Magnetization steps of spins 1/2 on a 10-site fragment of the face-centred cubic lattice

All 10 sites have spin s = 1/2. H = Σ J Sᵢ·Sⱼ over 18 bonds:
J = 1 on 1–2, 1–5, 2–3, 2–5, 2–6, 2–7, 3–4, 3–6, 3–7, 3–8, 4–8, 5–6, 5–9, 6–7, 6–9, 7–8, 7–10, 8–10
Bound the lowest energy E(S) of each total spin. With M the total Sᶻ, which M are provably the ground state's in H − hM?

Bounds on E(S) are rounded outwards (lower ones down, upper ones up), and the largest ε is rounded up. Gaps, steps and percentages come from the printed numbers.

The polarized state has E(5) = 18×0.25 = 4.5. A magnon Σ uᵢS⁻ᵢ lowers this by ε if εuᵢ = Σⱼ J sⱼ(uᵢ − uⱼ). Here Σⱼ J sⱼ is 1 on {1,4,9,10}, 2.5 on {2,3,6,7} and 2 on {5,8}, which leads to ε(ε − 3/2)(ε − 5/2)(ε² − 4ε + 11/4)²(ε³ − 6ε² + (39/4)ε − 3) = 0. The largest ε is the top root of ε³ − 6ε² + (39/4)ε − 3, just under 3.3733. Magnons are bosons whose hard cores and SᶻSᶻ repulsion (J > 0) only raise the energy, so E(5 − k) ≥ 4.5 − 3.3733k, and ε is the saturation field.

For S = 3, split H − 3M into solvable pieces, whose minima add up to a lower bound. S(A) sums the spins on the sites A. M′ is a piece's own M:
  0.5 S(1,2,5)² − 1.5M′ is least at spin 1/2: 0.5×0.75 − 1.5×(1/2) = −0.375; likewise S(3,4,8)², S(5,6,9)² and S(7,8,10)²
  0.5 S(2,3,6,7)² − 1.5M′ is least at spin 1: 0.5×2 − 1.5×1 = −0.5
The pieces' fields total 1.5 on 1, 4, 9, 10; 2×1.5 = 3 on 2, 3, 5, 6, 7, 8. The field missing on single spins costs at most 4×1.5×(1/2) = 3. Subtract the squares' s(s+1) terms, 6. The sum is −4×0.375 − 0.5 − 3 − 6 = −11, so at M = S, E(S) ≥ −11 + 3S.

A moment bound minimizes ⟨H⟩ requiring only ⟨O†O⟩ ≥ 0 for spin polynomials O of a given degree (at degree 3, scalars and vectors on connected sites), and that S² acts as S(S+1) in the moments used. From degree 2 it also uses two facts about a sector's lowest state: ⟨[H, Sᵢ·Sⱼ×Sₖ]⟩ = 0, and ⟨[O, [H, O]]⟩ ≥ 0 for O = Σ c Sᵢ·Sⱼ. At S = 3 the sizes are 12 (<0.1 s), 121 (0.1 s) and 341 (0.4 s) moments. Certified bounds on E(S), with the pieces retuned for each S:
S | multiplets | magnons ≥ | pieces ≥ | degree 1 ≥ | degree 2 ≥ | degree 3 ≥ | trial ≤
4 | 9 | 1.126 | 1.000 | −2.995 | 1.126 | 1.126 | 1.127
3 | 35 | −2.247 | −2.000 | −4.798 | −1.438 | −1.375 | −1.373
2 | 75 | −5.620 | −4.500 | −5.765 | −3.245 | −3.188 | −3.178
1 | 90 | −8.994 | −4.500 | −6.001 | −4.002 | −3.917 | −3.911
0 | 42 | −12.367 | −4.500 | −6.001 | −4.080 | −3.988 | −3.986

Relative to the spectrum's width, about 4.5 + 3.986 = 8.486, the worst gaps to the trial energies are 98.8% for magnons (at S = 0), 16% for pieces (at S = 2), 49% for degree 1 (at S = 4), 1.1% for degree 2 (at S = 0) and 0.12% for degree 3 (at S = 2).

M = S is lowest wherever its trial energy − hS is below the lower bound − hS′ of every other spin S′. That proves these steps below saturation:
  M = 0 between h = 0 and −3.917 + 3.986 = 0.069
  M = 1 between h = −3.911 + 3.988 = 0.077 and −3.188 + 3.911 = 0.723
  M = 2 between h = −3.178 + 3.917 = 0.739 and −1.375 + 3.178 = 1.803
  M = 3 between h = −1.373 + 3.188 = 1.815 and 1.126 + 1.373 = 2.499
  M = 4 between h = 1.127 + 1.375 = 2.502 and 4.5 − 1.127 = 3.373
The widest of these, at 2/5 of the full M, spans 32% of the saturation field.